Closed-form bounds for an 11-site piece of the square lattice in the Hubbard model

The sites, with one orbital each, lie on a square grid:

 1   2   3   4   5
 6   7   8   9
        10  11

The 14 nearest-neighbour bonds are 1–2–3–4–5, 6–7–8–9, 10–11, 1–6, 2–7, 3–8, 4–9, 8–10 and 9–11. The Hamiltonian is H = −t Σ hᵢⱼ + U Σ nᵢ↑nᵢ↓, where hᵢⱼ = Σσ (c†ᵢσ cⱼσ + h.c.) hops along a bond. Here t = 1 and U = 8, so energies are in units of t.

We bracket E₀, the lowest energy of this finite lattice model with 11 electrons, from the bond graph and its spectrum. Working figures are rounded, while bounds come from interval arithmetic.

Bounds are rounded outwards (lower ones down, upper ones up), and working figures to the nearest. Gaps and percentages come from the printed bounds, and a percentage after “at least” is rounded down.

The graph is bipartite, with the six sites 1, 3, 5, 7, 9 and 10 on one sublattice and five on the other, so by Lieb's theorem the ground state has spin 1/2. Its adjacency matrix A has one zero eigenvalue, and the others are ±x, where y = x² solves y⁵ − 14y⁴ + 58y³ − 83y² + 35y − 3 = 0. So x = 2.8190, 1.9173, 1.3226, 0.7167 and 0.3381. Dropping the repulsion gives E₀ ≥ −2Σx ≥ −14.228.

Langer and Mattis's bound splits H − 22 by spin, into two copies of Tσ + 2Σsᵢ(nᵢσ − ½), where Tσ is one spin's hopping and sᵢ = 2nᵢ,−σ − 1 = ±1 is conserved. With s the diagonal matrix of those signs, each is at least −½tr√(A² + 4 − 2(As + sA)). Changing sign on one sublattice reverses only the last term, so by concavity it can be dropped:
E₀ ≥ 22 − tr√(A² + 4) ≈ 22 − 2(3.4564 + 2.7706 + 2.3978 + 2.1245 + 2.0284) − 2 = −5.5554, and the certified bound is E₀ ≥ −5.556.

Counting closed walks avoids the eigenvalues. From tr A² = 28, Jensen's inequality gives E₀ ≥ 22 − 11√(28/11 + 4) ≥ −6.143. The graph has 14 bonds, 25 two-bond paths, 45 three-bond paths, nine three-armed stars, four 4-cycles, 15 tailed 4-cycles and three 6-cycles, so tr A⁴ = 2×14 + 4×25 + 8×4 = 160 and tr A⁶ = 2×14 + 12×25 + 6×45 + 12×9 + 48×4 + 12×15 + 12×3 = 1114. The Gauss rule with these moments of y = x² has nodes at the roots of 488y² − 3887y + 2796, 0.7996 and 7.1656, with weights 7.9833 and 3.0167. It can only overestimate √(y + 4), whose fourth derivative is negative, so E₀ ≥ −5.571, which recovers 97% of the 0.587 that Jensen lost.

For upper bounds, let the two spins fill the negative levels of −A with opposite staggered potentials ±Δ. At Δ = 3.7, with ω = √(x² + Δ²), each eigenvalue ±x contributes −x²/ω to the hopping energy and Δ/ω to the total staggered moment.

x | eigenvalues | ω | x²/ω | Δ/ω
2.8190 | 2 | 4.6515 | 1.7084 | 0.7954
1.9173 | 2 | 4.1673 | 0.8821 | 0.8879
1.3226 | 2 | 3.9293 | 0.4452 | 0.9416
0.7167 | 2 | 3.7688 | 0.1363 | 0.9817
0.3381 | 2 | 3.7154 | 0.0308 | 0.9959
0.0000 | 1 | 3.7000 | 0.0000 | 1.0000

The hopping energy is −6.4056, and the moment per site is m = 0.92773. Each site's double occupancy is (1 − mᵢ²)/4, and uneven moments only lower the total, so this spin-density wave's repulsion is at most 22(1 − m²) ≈ 3.0650, and E₀ ≤ −3.340. A self-consistent unrestricted determinant reaches −3.349, with |n↑ − n↓| = 0.97 (5), 0.94 (1, 6, 10, 11), 0.92 (2, 3, 7, 9), 0.91 (4) and 0.89 (8) on the sites in brackets.

A product of singlets puts the two-electron ground state on 2–3, 4–5, 6–7, 8–10 and 9–11 (4 − √20 = −0.4721 each), and leaves one electron on site 1. The other nine bonds average to zero, so E₀ ≤ −2.360.

With the unrestricted determinant, −5.556 ≤ E₀ ≤ −3.349, a gap of 66% of that state's binding energy from separate sites. A Lanczos vector over 213,444 determinants reaches −4.125, so at least 35% of that gap is on the upper side. Redoing the closed-form constructions at other U gives:

U | E₀ ≥ | ≤ spin-density wave | ≤ product of singlets | gap to the best of these
0.5 | −13.070 | −12.866 | −8.827 | 1.6%
1 | −12.079 | −11.526 | −7.807 | 4.8%
2 | −10.472 | −9.097 | −6.180 | 15%
4 | −8.196 | −5.970 | −4.142 | 37%
16 | −3.241 | −1.728 | −1.231 | 88%